The saturation field of a spin-½ Heisenberg strip with two sites and two triangles per cell

Each cell n ∈ ℤ has spins aₙ and bₙ of length ½ (ħ = 1), and

H = H₀ − h Sᶻ_total, with H₀ = Σₙ [0.75 (aₙ·bₙ + bₙ·aₙ₊₂) + aₙ·aₙ₊₁ + aₙ·aₙ₊₂].

Bracket h_sat, the least h at which the polarized state is a ground state.

Upper bounds are rounded up.

The polarized state has ⟨H₀⟩ = 2 × 0.75 × 1/4 + 2 × 1/4 = 0.875 per cell. A magnon (one spin lowered by a step) of momentum k costs an eigenvalue of h + T, where the Hermitian matrix T has

T_aa = −2.75 + cos k + cos 2k, T_bb = −0.75, T_ab = 0.375 (1 + e^(−2ik)).

With u = cos k, det(h + T) = h² + 2u²h + uh − 4.5h − 2.0625u² − 0.75u + 2.8125. This is h(h − 1.5) at k = 0 and (h − 3)(h − 0.5) at k = π. Over all k, the largest root in h occurs at k ≈ 0.589π. Below it a magnon lowers the energy, so h_sat ≥ h₁ = (157 + 5√337)/64 ≈ 3.887309.

For each spin let ν = ½ − Sᶻ and β = S⁺. Then, summing the quadratic form over sites, H = const + β†(h + T)β + V, with

V = Σₙ [0.75 [ν(aₙ)ν(bₙ) + ν(bₙ)ν(aₙ₊₂)] + ν(aₙ)ν(aₙ₊₁) + ν(aₙ)ν(aₙ₊₂)].

Every part is nonnegative at h₁, so h_sat = h₁ exactly.

For comparison, H is the sum of the translates of

K = (3/8) (a₁·b₁ + a₂·b₂) + (3/4) b₁·a₃ + (1/2) (a₁·a₂ + a₂·a₃) + a₁·a₃ − h[(1/3) (aᶻ₁ + aᶻ₂ + aᶻ₃) + (1/2) (bᶻ₁ + bᶻ₂)],

whose polarized state lies below all its states with 1, 2, 3 and 4 magnons beyond h ≈ 4.681, 2.760, 1.630 and 0.951 respectively (no larger number needs more than the highest of these), so h_sat ≤ 4.681. Adding to K the best terms that cancel between translates gives 3.88731.

With coupling g on aₙ·aₙ₊₁ + aₙ·aₙ₊₂, the cluster a₁…a₄ confirms each h₁ as h_sat to 0.00001:

g | h₁ | reached at
−1 | 1.5 | k = 0
0.25 | (4 + √10)/4 ≈ 1.7906 | k = π
0.5 | (29 + √73)/16 ≈ 2.3465 | k ≈ 0.626π
1.5 | (51 + 3√145)/16 ≈ 5.4453 | k ≈ 0.584π
2 | 7.0057 | k ≈ 0.582π
3 | 10.1288 | k ≈ 0.581π